Free energy of the Blume–Capel model on a two-dimensional net with coordination 6

The infinite net has sites A and B in each cell (x,y). The bonds are A–A(0,1), A–B, A–B(−1,0), A–B(0,−1), A–B(0,1), B–B(0,1) and their translates, where a bare letter means cell 0. Each site has a spin σ = +1, 0 or −1. The Boltzmann weight has a factor (3/2)^(σᵢσⱼ) for each bond and (1/6)^(σᵢ²) for each site. Z sums these weights on a box of N sites with free boundaries. Bound p = lim (ln Z)/N, which is −βf per site.

Bounds are rounded outwards (lower ones down, upper ones up). Gaps and percentages come from the printed numbers.

Give the states +, 0, − independent probabilities (1/8, 3/4, 1/8) on every site. By Gibbs–Bogoliubov, p is at least any state's entropy plus its mean log weight, here 0.7356 + (1/4) ln(1/6), so p ≥ 0.2876.

Order the sites by y, then x, then letter, and write the weight as a product of one factor W per site, which depends on that site and on a few earlier ones, its shield. Summing over the last site turns its W into a number R(shield), and so on backwards, so each site multiplies Z by between min R and max R. Moving a positive factor from some sites in one W to their translates in another leaves p unchanged, and can make R more even. Each site is numbered 0, and its shield 1, 2, … is the first k of its list.
A: B(−1,0), B(0,−1), A(0,−1), A(1,−1), B(1,−1), A(−1,0), A(2,−1)
B: A, B(0,−1), A(0,−1), A(1,−1), B(1,−1), A(−1,0), B(−1,0)
Shield states are listed up to reversing all spins.

With nothing moved, only the sites that interact with site 0 matter.
A: W = (3/2)^(σ₀σ₁ + σ₀σ₂ + σ₀σ₃) · (1/6)^(σ₀²), so R(+++) = 0.563 + 1 + 0.049 = 1.612, R(++0) = R(+0+) = R(0++) = 0.375 + 1 + 0.074 = 1.449, R(+0−) = R(+−0) = R(0+−) = R(000) = 2×0.1667 + 1 ≈ 1.333, and otherwise R = 1.361.
B: W = (3/2)^(σ₀σ₁ + σ₀σ₂ + σ₀σ₃) · (1/6)^(σ₀²), so R(+++) = 0.563 + 1 + 0.049 = 1.612, R(++0) = R(+0+) = R(0++) = 0.375 + 1 + 0.074 = 1.449, R(+0−) = R(+−0) = R(0+−) = R(000) = 2×0.1667 + 1 ≈ 1.333, and otherwise R = 1.361.
Hence, rounding outwards, 1.333 × 1.333 ≤ e^(2p) ≤ 1.612 × 1.612, and 0.287 ≤ p ≤ 0.478.

At k = 3, move factors from 1 of B to 0 of A; 2 of B to 0 of B; 2,3 of A to 0,1 of B; 1,2 of B to 0,2 of A; 1,3 of B to 0,3 of A and 2,3 of B to 0,1 of B.
A: W = (3/2)^(σ₀σ₁ + σ₀σ₂ + σ₀σ₃) · (1/6)^(σ₀²) · (31/30)^(σ₀²) · (27/28)^(σ₂σ₃) · (19/18)^(σ₀σ₂ + σ₀σ₃), so R(+++) = 0.6245 + 0.9643 + 0.0442 = 1.633, R(++0) = R(+0+) = 1.482, R(++−) = R(+−+) = 1.424, R(+00) = 1.373, R(+0−) = R(+−0) = 1.345, R(+−−) = 0.099 + 0.964 + 0.278 = 1.341, R(0++) = 1.447, R(0+0) = R(00+) = 1.381, R(0+−) = 1.394, R(000) = 1.344.
B: W = (3/2)^(σ₀σ₁ + σ₀σ₂ + σ₀σ₃) · (1/6)^(σ₀²) · (30/31)^(σ₁²) · (42/41)^(σ₀² − σ₂²) · (28/27)^(σ₀σ₁) · (18/19)^(σ₁σ₂ + σ₁σ₃) · (22/21)^(σ₀σ₁ − σ₂σ₃), so R(+++) = 1.354, R(++0) = 0.3735 + 0.8950 + 0.0625 = 1.331, R(++−) = R(+−+) = 1.369, R(+0+) = 1.363, R(+00) = 1.338, R(+0−) = 1.372, R(+−0) = 1.339, R(+−−) = 1.366, R(0++) = 1.360, R(0+0) = 1.337, R(0+−) = 2×0.1746 + 1.0227 ≈ 1.372, R(00+) = 1.370, R(000) = 1.341.
Hence, rounding outwards, 1.341 × 1.331 ≤ e^(2p) ≤ 1.633 × 1.372, and 0.289 ≤ p ≤ 0.404.

At k = 5, move factors from 1,2 of A to 0,5 of B; 1,3 of A to 0,4 of B; 2,3 of A to 0,1 of B; 1,2 of B to 0,2 of A; 1,3 of B to 0,3 of A and 2,3 of B to 0,1 of B.
A: W = (3/2)^(σ₀σ₁ + σ₀σ₂ + σ₀σ₃) · (1/6)^(σ₀²) · (19/20)^(σ₁σ₂ + σ₁σ₃) · (17/18)^(σ₂σ₃) · (17/16)^(σ₀σ₂ + σ₀σ₃). The 122 sums run from R(000++) = 2×0.1667 + 1 ≈ 1.333 to R(+−−++) = 0.1030 + 1.0465 + 0.2953 ≈ 1.445.
B: W = (3/2)^(σ₀σ₁ + σ₀σ₂ + σ₀σ₃) · (1/6)^(σ₀²) · (20/19)^(σ₀σ₄ + σ₀σ₅) · (18/17)^(σ₀σ₁) · (16/17)^(σ₁σ₂ + σ₁σ₃) · (21/20)^(σ₀σ₁ − σ₂σ₃). The 122 sums run from R(000+−) = 2×0.1667 + 1 ≈ 1.333 to R(++−++) = 0.323 + 1.050 + 0.095 = 1.468.
Hence, rounding outwards, 1.333 × 1.333 ≤ e^(2p) ≤ 1.445 × 1.469, and 0.287 ≤ p ≤ 0.377.

Next, arbitrary moved factors are optimized for each side separately, the lower one by a local search. The upper bound is then the Markov entropy decomposition, which replaces the entropy per site by that of a site given its shield. Gaps are relative to Δ = p + 0.0959, the gain over uniformly random states, which is 0.404 at the midpoint of the best bounds.
k | shield states | p ≥ | p ≤ | gap/Δ | time
3 | 28 | 0.299 | 0.318 | 4.7% | 0.2 s
4 | 82 | 0.300 | 0.317 | 4.2% | 0.2 s
5 | 244 | 0.3061 | 0.3103 | 1.0% | 0.4 s
6 | 730 | 0.3072 | 0.3092 | 0.50% | 1 s
7 | 2,188 | 0.30795 | 0.30837 | 0.10% | 9 s

Adding A(2,−1) for A and B(−1,0) for B at k = 7 divides the gap by 4.8, while adding A(1,−1) for A and A(1,−1) for B at k = 4 removes 11% of it. The Bethe approximation, 0.3046, lies 0.83% of Δ below the best lower bound. At k = 5, the upper bound is 0.478 with nothing moved, 0.3472 with one-site factors, 0.3104 with pairs and 0.3103 with triples, as with all factors.

The local distribution that attains the k = 7 upper bound has, uncertified, ⟨σᵢσⱼ⟩ = 0.043 and ⟨σᵢ²⟩ = 0.286, against 0 and 0.250 in the product state. With the weight (1/6)^(σᵢ²) changed to w^(σᵢ²), w = 10/63 gives p ≤ 0.29471 and w = 7/40 gives p ≤ 0.32262. As p is convex in ln w, with slope ⟨σᵢ²⟩, chords to p ≥ 0.30795 prove 0.271 ≤ ⟨σᵢ²⟩ ≤ 0.301, averaged over sites.